Frustrating spins 1/2 on a three-bladed propeller of triangles

All 7 sites have spin s = 1/2. H = Σ J Sᵢ·Sⱼ over 9 bonds:
J = 3 on 6–7
J = 1 on 1–2, 1–3, 1–4, 1–5, 1–6
J = x on 1–7, 2–3, 4–5
As x rises from 0, bound the first point x* at which the ground state's total spin changes.

Bounds are rounded outwards (lower ones down, upper ones up), and the intercepts and slopes of the states' lines are rounded up. Percentages come from the printed bounds.

Write H = A + xB. For x ≤ 0, Lieb–Mattis applies to the sublattices {1,7} and {2…6}, of spins 2×1/2 = 1 and 5×1/2 = 5/2, so S = 3/2. Let E be the lowest energy with S = 3/2, and F that of the other 3 sectors. Certified diagonalization (<0.1 s) gives, at x = 0:
S | multiplets | energy ≥ | slope ⟨B⟩ ≤
1/2 | 14 | −3.300 | −0.409
3/2 | 14 | −3.794 | 0.582
5/2 | 6 | −1.501 | 0.751
7/2 | 1 | 1.999 | 0.751

Split B into solvable pieces:
  S₁·S₇ ≥ −(1/2)×(1/2 + 1) = −0.75
  S₂·S₃ ≥ −(1/2)×(1/2 + 1) = −0.75; likewise S₄·S₅
So B ≥ −0.75 − 2×0.75 = −2.25. By Weyl, F ≥ −3.3 − 2.25x while E's state at x = 0 gives E ≤ −3.793 + 0.582x, so x* ≥ 0.493/2.832 ≥ 0.174.

E and F are concave, so they lie above their chords and below their states' lines ⟨A⟩ + x⟨B⟩. The spin holds while one of E's lines is under F's chords, and has changed once one of F's lines is under E's chords. A coarse scan first finds the spin changed at x = 0.5, so start there.
x = 0.5: E ≥ −3.512 with line −3.784 + 0.546x, and F ≥ −3.514 (S = 1/2) with line −3.288 − 0.449x.
  −3.784 + 0.546x minus F's chord is −0.484 at 0 and 0.003 at 0.5, so x* ≥ 0.5×0.484/0.487 ≥ 0.4969.
  −3.288 − 0.449x minus E's chord is 0.506 at 0 and −0.0005 at 0.5, so x* ≤ 0.5×0.506/0.5065 ≤ 0.4996.
x = 0.498: E ≥ −3.5128 with line −3.7844 + 0.5455x, and F ≥ −3.5124 (S = 1/2) with line −3.2888 − 0.4488x.
  [0, 0.498] is safe: at worst, at 0.498, −3.5127 < −3.5124.
  −3.7844 + 0.5455x minus F's chord is −0.000341 at 0.498 and 0.00235 at 0.5, so x* ≥ 0.498 + 0.002×0.000341/0.002691 ≥ 0.4982.
  −3.2888 − 0.4488x minus E's chord is 0.0004976 at 0.498 and −0.0012 at 0.5, so x* ≤ 0.498 + 0.002×0.0004976/0.0016976 ≤ 0.4986.

So 0.4982 ≤ x* ≤ 0.4986. The width is 0.080% of the lower end, and Weyl's bound reached 35% of that end. To first order in x, S = 1/2 would cross at (−3.3 + 3.794)/(0.582 + 0.409) ≈ 0.498. Classical spins start to cant near 0.500. Further diagonalization finds a ground state with S = 1/2 at x = 0.5, 1, 1.5, 2, 3, 5 and 10.